Four electrons on a ring with a barrier

Four electrons (ħ = m = 1) move in the continuum on a ring of circumference 10, with −5 ≤ x ≤ 5, in the potential v(x) = χ[−0.25, 0.25], where χ is 1 on its interval and 0 elsewhere. They have the softened Coulomb repulsion w(r) = 1/√(r² + 0.0625) along the chord r = (10/π)|sin(πΔx/10)|. E is the lowest singlet without flux. What does a flux Φ of half a quantum do?

Bounds, including those on w and one-electron levels, are rounded outwards (lower ones down, upper ones up). Gaps come from the printed numbers.

The lowest one-electron levels are:
Φ | orbital | free wavenumber | energy to first order in v | certified at least
0 | 1 | 0 | 0 + 0.050 | 0.027
0 | 2, 3 | ±(1/5)π | 0.197 + 0.050 ± 0.049 | 0.198, 0.283
0 | 4, 5 | ±(2/5)π | 0.790 + 0.050 ± 0.047 | 0.792, 0.886
½ | 1, 2 | ±(1/10)π | 0.049 + 0.050 ± 0.050 | 0.049, 0.116
½ | 3, 4 | ±(3/10)π | 0.444 + 0.050 ± 0.048 | 0.445, 0.538
Dropping w gives E ≥ 2 × 0.027 + 2 × 0.198 = 0.450, and w ≥ w(10/π) ≥ 0.313 for each of six pairs raises that to 2.328.

A preliminary trial state gives E ≤ 3.86. Bazley's inequality w ≥ P[P(w + c)⁻¹P]⁻¹P − c holds for any projection P and shift c > 0. If P keeps the orbital products with energy under the cutoff 3.86 + 6c, all others stay at or above 3.86, and a finite matrix gives the bound. Projected singly, the pairs in the orbitals (1,1,2,2), even or odd under exchange, would trade means for harmonic means:
pair | number | ⟨w⟩ | 1/⟨1/(w + 0.3)⟩ − 0.3
(1,1) even | 1 | 0.852 | 0.571
(1,2) odd | 3 | 0.796 − 0.402 ≈ 0.394 | 0.375
(1,2) even | 1 | 0.796 + 0.402 ≈ 1.198 | 0.807
(2,2) even | 1 | 0.918 | 0.570
First order is about 0.450 + 0.852 + 3 × 0.394 + 1.198 + 0.918 ≈ 4.600. The cutoff 5.66 keeps 313 singlets and gives 3.789. The best trial state's main configurations in the first eight orbitals have these uncertified weights.
orbitals | energy | in that matrix's lowest state | in the best trial state
(1,1,2,2) | 2 × 0.027 + 2 × 0.198 = 0.450 | 0.5320 | 0.4737
(2,2,3,3) | 2 × 0.198 + 2 × 0.283 = 0.962 | 0.1516 | 0.1725
(1,2,3,4) | 0.027 + 0.198 + 0.283 + 0.792 = 1.300 | 0.0931 | 0.0965
(1,2,2,3) | 0.027 + 2 × 0.198 + 0.283 = 0.706 | 0.0680 | 0.0708
(1,2,2,5) | 0.027 + 2 × 0.198 + 0.886 = 1.309 | 0.0363 | 0.0413
(1,1,4,4) | 2 × 0.027 + 2 × 0.792 = 1.638 | 0.0302 | 0.0382
(1,1,5,5) | 2 × 0.027 + 2 × 0.886 = 1.826 | 0.0171 | 0.0217
all others | – | 0.0717 | 0.0853

Rayleigh–Ritz gives upper bounds, and gaps are relative to w's effect, 3.37.
c | cutoff | states | lower | upper | gap | time
0.3 | 5.66 | 313 | 3.789 | 3.825 | 1.1% | 0.30 s
1 | 9.86 | 952 | 3.806 | 3.820 | 0.42% | 0.98 s
So 3.806 ≤ E ≤ 3.820. The trial state has ⟨Σw⟩ ≈ 2.91 and largest natural occupations 1.652, 1.406, 0.588, 0.235.

The same method encloses the other states.
state | bound without w | main orbitals and weight | lower | upper | minus E
lowest triplet at Φ = 0 | 0.535 | (1,1,2,3), 73% | 3.749 | 3.763 | [−0.071, −0.043]
lowest quintet at Φ = 0 | 1.300 | (1,2,3,4), 98% | 4.0629 | 4.0651 | [0.2429, 0.2591]
lowest singlet at Φ = ½ | 0.330 | (1,1,2,2), 69% | 3.679 | 3.695 | [−0.141, −0.111]
lowest triplet at Φ = ½ | 0.659 | (1,2,2,3), 42% | 3.861 | 3.874 | [0.041, 0.068]
lowest quintet at Φ = ½ | 1.148 | (1,2,3,4), 98% | 3.9206 | 3.9228 | [0.1006, 0.1168]
The flux lowers the ground state by between 0.054 and 0.084. The ground state is a triplet at Φ = 0 and a singlet at Φ = ½.

Other repulsions give:
w | ground state at Φ = 0 | at Φ = ½ | shift
0.1/√(r² + 0.0625) | singlet [0.8502, 0.8533] | singlet [0.7200, 0.7226] | [−0.1333, −0.1276]
0.25/√(r² + 0.0625) | singlet or triplet [1.4069, 1.4167] | singlet [1.2669, 1.2762] | [−0.1498, −0.1307]
0.5/√(r² + 0.0625) | triplet [2.224, 2.248] | singlet [2.117, 2.134] | [−0.131, −0.090]
1.5/√(r² + 0.0625) | triplet [5.169, 5.190] | singlet [5.129, 5.146] | [−0.061, −0.023]